The form factor and contact density of a quark pair in the Cornell potential, for l = 0

One particle moves in the 3D continuum with H = −½∇² + V, where V = −3/r + r. Its lowest state with angular momentum l = 0 is ψ, with energy E₀. Enclose the form factor F = ⟨sin(qr)/(qr)⟩ at q = 3 and the contact density 2π|ψ(0)|², using trial functions that are exp(−κr) times a polynomial of n terms. Bounds are rounded outwards. Widths are taken from the printed bounds; other table entries, intermediate steps and diagnostics use unrounded values.

The bound τ is rounded up, except where it multiplies another number. The table's energies E and the margin after “within” are rounded up too.

As r is convex in 1/r, it lies above its tangent at r = 1, 2 − 1/r. So V ≥ 2 − 4/r, and the second l = 0 level is at least β = 2 − 4²/8 = 0.

Take the radial trial function φ = g = exp(−3r). Averages over the density g²r² are [rᵏ] = (k + 2)!/(2×6ᵏ). Hφ = hg, with h = −9/2 + r. So E = [h] = −9/2 + 1/2 = −4, and [h²] = 81/4 − 9/2 + 1/3 = 193/12 ≈ 16.0833, which before rounding leaves the variance σ² ≈ 0.083333. By Temple and Eckart, φ's angle to ψ has tan θ ≤ τ = σ/(β − E) = 0.28868/4.0000 ≈ 0.07217.

Expanding ⟨ψ|A|φ⟩ about either state shows that their means differ by at most τ(Δ + Δ_ψ), where Δ and Δ_ψ are the standard deviations of A in φ and ψ. For A = sin(3r)/(3r), φ has ⟨A⟩ = 16/25 = 0.64 and ⟨A²⟩ = 1/2, so Δ = 0.3007. The gap limits ψ's spread: Aψ's excited part has the energy ½⟨A′²⟩, so Δ_ψ² ≤ ⟨A′²⟩/(2(β − E)) ≤ 0.5304², as |A′| ≤ 3/2. So ⟨A⟩ ≤ 0.6400 + 0.07217×(0.3007 + 0.5304) ≈ 0.7000, and likewise ⟨A⟩ ≥ 0.580.

Schwinger's identity gives 2π|ψ(0)|² = ⟨V′⟩, so take A = V′ − 1 = 3/r², which lies between 0 and 3/r² ≤ 24T by Hardy's inequality. For l = 0, the kinetic energy T obeys T/2 − 3/r ≥ −9, so T ≤ 2(H + 9). The error δ = φ − ψ cos θ has ‖δ‖² ≤ τ²/(1 + τ²) = 0.005182 and, by Temple, ⟨δ|H − E₀|δ⟩ = E − E₀ ≤ σ²/(β − E) = 0.02084. So ⟨δ|T|δ⟩ ≤ 2(0.0208 + 0.00518×5.000) < 0.0935. In φ, ⟨A⟩ = 54, and since √⟨A⟩ is a norm, cos θ √⟨A⟩ in ψ is within 1.50 of 7.348. That gives [35.2, 79.7] for 2π|ψ(0)|².

Each row takes the round κ with the least τ, in a range set by a numerical estimate of ⟨r⟩, with round coefficients up to n = 2 and Ritz vectors beyond, all evaluated in exact rationals. The times leave out the search:
n | κ | ms | E | σ | τ | F in φ | in ψ | ⟨V′⟩ in φ | in ψ
1 | 3 | 0.4 | −4.00000 | 0.289 | 0.0722 | 0.6400 | [0.580, 0.700] | 55.00 | [35.2, 79.7]
2 | 7/2 | 0.7 | −4.01345 | 0.113 | 0.0281 | 0.6590 | [0.636, 0.682] | 57.89 | [49.4, 67.1]
3 | 4 | 0.9 | −4.01602 | 0.0367 | 0.00914 | 0.6707 | [0.663, 0.679] | 59.51 | [56.6, 62.5]
4 | 11/3 | 2 | −4.01606 | 0.00217 | 0.000541 | 0.67087 | [0.67043, 0.67131] | 59.54 | [59.37, 59.72]
6 | 11/3 | 3 | −4.01606 | 9.16×10⁻⁵ | 2.29×10⁻⁵ | 0.670870 | [0.670851, 0.670889] | 59.543 | [59.535, 59.551]

The last intervals are 0.0057% and 0.027% of their middles wide. Finite differences (uncertified) give F = 0.6709 and 2π|ψ(0)|² = 59.54, and the rest of the spectrum from 0.511, so β keeps 89% of the gap. The worked φ's true tan θ is 0.058, against 0.073. For F, the true Δ_ψ is 0.279, against the last row's bound of 0.530. The worked φ's own value at the origin would give 54.00, and its ⟨V′⟩ is 55.00.